The hyperfine ground state of a copper complex with 6 nuclei

A spin 1/2, S₁, has H = Σ A S₁·I (model values, MHz) with 1 × ⁶³Cu (I = 3/2, A = 60), 1 × ¹H (I = 1/2, A = 30), 2 × ³¹P (I = 1/2, A = 3) and 2 × ³¹P (I = 1/2, A = −20). Bound the lowest energy E₀.

Bounds are rounded outwards (lower ones down, upper ones up), term by term in the sums for δ. Errors come from the printed bounds.

E₀ is at least the sum of the minima of H's parts, and for spins a ≤ b a dot product lies between −a(b+1) and ab. Nucleus by nucleus, E₀ ≥ −60×(1/2)×(3/2 + 1) − 30×(1/2)×(1/2 + 1) − 2×3×(1/2)×(1/2 + 1) − 2×20×(1/2)×(1/2) = −112.

Call the groups' total spins S₂ to S₅. A star of bonds has no sign problem, so by Perron–Frobenius the ground state has each at its largest size, K = 3/2 for S₂, 1/2 for S₃, 2×1/2 = 1 for S₄ and 2×1/2 = 1 for S₅. Lieb–Mattis gives its total spin, S = |3/2 + 1/2 + 1 − 1 − 1/2| = 3/2. The collinear state gives E₀ ≤ −(1/2)×(60×3/2 + 30×1/2 + 3×1 + 20×1) = −64, and group by group E₀ ≥ −60×(1/2)×(3/2 + 1) − 30×(1/2)×(1/2 + 1) − 3×(1/2)×(1 + 1) − 20×(1/2)×1 = −110.5.

Slice the couplings into nested layers, each with one coupling to a sum of spins S(…):
  30 S₁·S₂ ≥ −30×(1/2)×(3/2 + 1) = −37.5
  27 S₁·S(2,3) ≥ −27×(1/2)×(2 + 1) = −40.5
  3 S₁·S(2,3,4) ≥ −3×(1/2)×(3 + 1) = −6
  −20 S₁·S₅ ≥ −20×(1/2)×1 = −10
So E₀ ≥ −94.

The negative couplings give at least −10, and the positive ones can be treated better. For spin 1/2 and A > 0 the ground state has every group up and the central spin down, mixed with single flip-flops. Its energy is −ΣAK/2 − δ, where the secular equation reads δ = Σ A²K/(2ΣAK + 2δ − A). Here 2ΣAK = 216 and A²K = 60²×3/2 = 5400, 30²×1/2 = 450, 3²×1 = 9. The right side falls with δ, so upper and lower bounds alternate, starting from half the largest A:
  δ ≤ 30 gives δ ≥ 5400/216 + 450/246 + 9/273 ≥ 25 + 1.82 + 0.03 = 26.85
  δ ≥ 26.85 gives δ ≤ 5400/209.7 + 450/239.7 + 9/266.7 ≤ 25.76 + 1.88 + 0.04 = 27.68
  δ ≤ 27.68 gives δ ≥ 5400/211.36 + 450/241.36 + 9/268.36 ≥ 25.548 + 1.864 + 0.033 = 27.445
  δ ≥ 27.445 gives δ ≤ 5400/210.89 + 450/240.89 + 9/267.89 ≤ 25.606 + 1.869 + 0.034 = 27.509
So E₀ ≥ −10 − (216/4 + 27.509) = −91.509.

From above, couple spins of sizes a and b to c (a ⊗ b → c), step by step. In a coupled state Sᵢ acts as gᵢS(X) (projection theorem), with g = 1 at first. Joining X to Y adds the energy G times the product S(X)·S(Y), where G = Σ A gᵢgⱼ over the bonds between them:
  Align S(1,5) to 3/2: g = 1/3 for spin 1/2 and 2/3 for spin 1, inner bonds −20×0.5 = −10.
  Align S(2,3) to 2: g = 1/4 for spin 1/2 and 3/4 for spin 3/2.
  S(1,5) with S(2,3), 3/2 ⊗ 2 → 1/2: product (0.75 − 3.75 − 6)/2 = −4.5, G = 60×(1/3)×(3/4) + 30×(1/4)×(1/3) = 17.5, energy −78.75; g scales by (3.75 − 4.5)/0.75 = −1 and 2.
  S(1,2,3,5) with S₄, 1/2 ⊗ 1 → 3/2: product (3.75 − 0.75 − 2)/2 = 0.5, G = 3×(−1/3) = −1, energy −0.5.
So E₀ ≤ −10 − 78.75 − 0.5 = −89.25, with S = 3/2.

Diagonalizing 23 states certifies −90.938 ≤ E₀ ≤ −90.937 MHz. Measured from the upper end, and relative to the 26.937 that it gains below the collinear state, the errors are 78% for nuclei, 73% for groups, 11% for layers, 2.1% for δ and 6.3% for the coupled state. At total Sᶻ = 3/2, ⟨Sᶻ⟩ ≈ −0.197 for S₁, 0.820 for S₂, 0.345 for S₃, 0.987 for S₄ and −0.454 for S₅, which add up to it apart from rounding.